Glauber dynamics of the Ising model with mixed couplings in a field on the two-leg ladder

Every site of the two-leg ladder (each site has 2 leg bonds and 1 rung bond) has a spin + or −. A configuration's weight has a factor 3/2 per leg bond with equal spins, 1/6 per rung bond with equal spins and 5 per +. At rate 1 each site is redrawn given the rest. Bound the generator's least nonzero decay rate Δ, for all large periodic systems whose length is a multiple of 6 cells.

All bounds and ranges are rounded outwards (lower limits down, upper ones up). The percentage width comes from the printed bounds.

Dobrushin's bound. A one-site difference between two coupled copies heals at rate 1. It spreads to a neighbour no faster than its influence, the total variation by which it changes that neighbour's law. So Δ ≥ 1 − Σ influence. Throughout, outside neighbours are treated as independent, even if shared or adjacent, which only adds cases. A site's law, as one neighbour (the partner) changes, with one row for each value of its odds:
other neighbours | odds +:− without the partner | P(+) if the partner is +, − | influence
leg bond:
leg +, rung + | 5:4 | 15/23, 5/11 | 50/253
leg +, rung − | 45:1 | 135/137, 30/31 | 75/4247
leg −, rung + | 5:9 | 5/11, 10/37 | 75/407
leg −, rung − | 20:1 | 30/31, 40/43 | 50/1333
rung bond:
leg ++ | 45:4 | 15/23, 135/137 | 1050/3151
leg +− | 5:1 | 5/11, 30/31 | 175/341
leg −− | 20:9 | 10/37, 40/43 | 1050/1591
With the largest influences rounded up, 1 − (2·50/253 + 1·0.66) is about −0.055, so it fails.

Pairs. Minus the generator is a sum H of projectors hₓ = 1 − (conditional average over site x), which commute unless adjacent, so H² ≥ H + Σ{h,h′} over bonds. Also {h,h′} ≥ −c(h + h′), with c the two sites' maximal correlation given the rest. The largest distinct values:
bond | their odds without each other | joint weights | c²
leg | 5:4, 5:4 | [[75,40], [40,48]] | 2000²/(115·88·115·88) = 2500/64009
rung | 20:9, 20:9 | [[400,1080], [1080,81]] | 1134000²/(1480·1161·1480·1161) = 0.4356
So the largest c on each bond equals the largest influence, and this gains nothing on Dobrushin.

The coefficient of h may depend on the other sites, which h leaves alone. An exact check shows {h,h′} + ah + a′h′ ≥ 0 with these a, listed by the site's odds without its partner, for partner +, −:
leg bond: 5:4 → 0.278, 0.126; 45:1 → 0.129, −0.028; 5:9 → 0.265, 0.14; 20:1 → 0.095, 0.002
rung bond: 45:4 → 0.327, 0.625; 5:1 → 0.492, 0.816; 20:9 → 0.604, 0.878
Over its bonds, a site's a add up to 2·0.278 + 0.327 = 0.883 amid leg ++, rung +; 0.126 + 0.265 + 0.492 = 0.883 amid leg +−, rung +; 2·0.129 + 0.625 = 0.883 amid leg ++, rung −; −0.028 + 0.095 + 0.816 = 0.883 amid leg +−, rung −; 2·0.14 + 0.604 = 0.884 amid leg −−, rung +; 2·0.002 + 0.878 = 0.882 amid leg −−, rung −. The largest possible sum is 0.884, so Δ ≥ 0.116.

Clusters. A semidefinite program shares the products in H² among the bonds and the connected sets of k sites, so that each set's Σb{h,h′} + Σah is ≥ 0 for every boundary. Then Δ ≥ 1 − Σa, summed over the sets that contain a site.
k | shapes | boundary cases | Δ ≥ (each a constant) | Δ ≥ (each a depends on the neighbours) | unknowns in the latter | seconds
2 | 2 | 16 | fails (≈ −0.055) | 0.118 | 14 | 0.02
3 | 2 | 60 | 0.0769 | 0.198 | 55 | 0.08
4 | 5 | 173 | 0.167 | 0.255 | 125 | 1
5 | 6 | 482 | 0.197 | 0.262 | 264 | 23
Without the positive products of non-neighbours, k = 5 gives 0.255.

Upper bound. Δ ≤ ⟨H²⟩/⟨H⟩ for any test function. Take Σεₓuₓ, with u = 1, −1 on +, − and ε changing sign across rung bonds only. With dₓ = hₓuₓ, the ratio is 1 + 2Σ_bonds Re(ε*ε′)⟨dd′⟩/Σ_sites |ε|²⟨d²⟩. Each average lies between its extremes over all boundary conditions of a surrounding patch:
patch | ⟨d²⟩ | ⟨dd′⟩ leg | ⟨dd′⟩ rung | Δ ≤
6 sites (0.01 s) | 0.574 to 0.693 | −0.115 to −0.058 | 0.271 to 0.282 | 0.442
10 sites (0.02 s) | 0.625 to 0.659 | −0.0992 to −0.0848 | 0.275 to 0.277 | 0.326
14 sites (0.03 s) | 0.638 to 0.648 | −0.0953 to −0.0914 | 0.2755 to 0.2757 | 0.293
20 sites (0.7 s) | 0.641 to 0.644 | −0.094 to −0.0936 | 0.275615 to 0.275623 | 0.282
Per cell, the last is 1 + (−4·0.0936 − 2·0.275615)/(2·0.644). So 0.262 ≤ Δ ≤ 0.282, a width of 7.1% of the upper bound.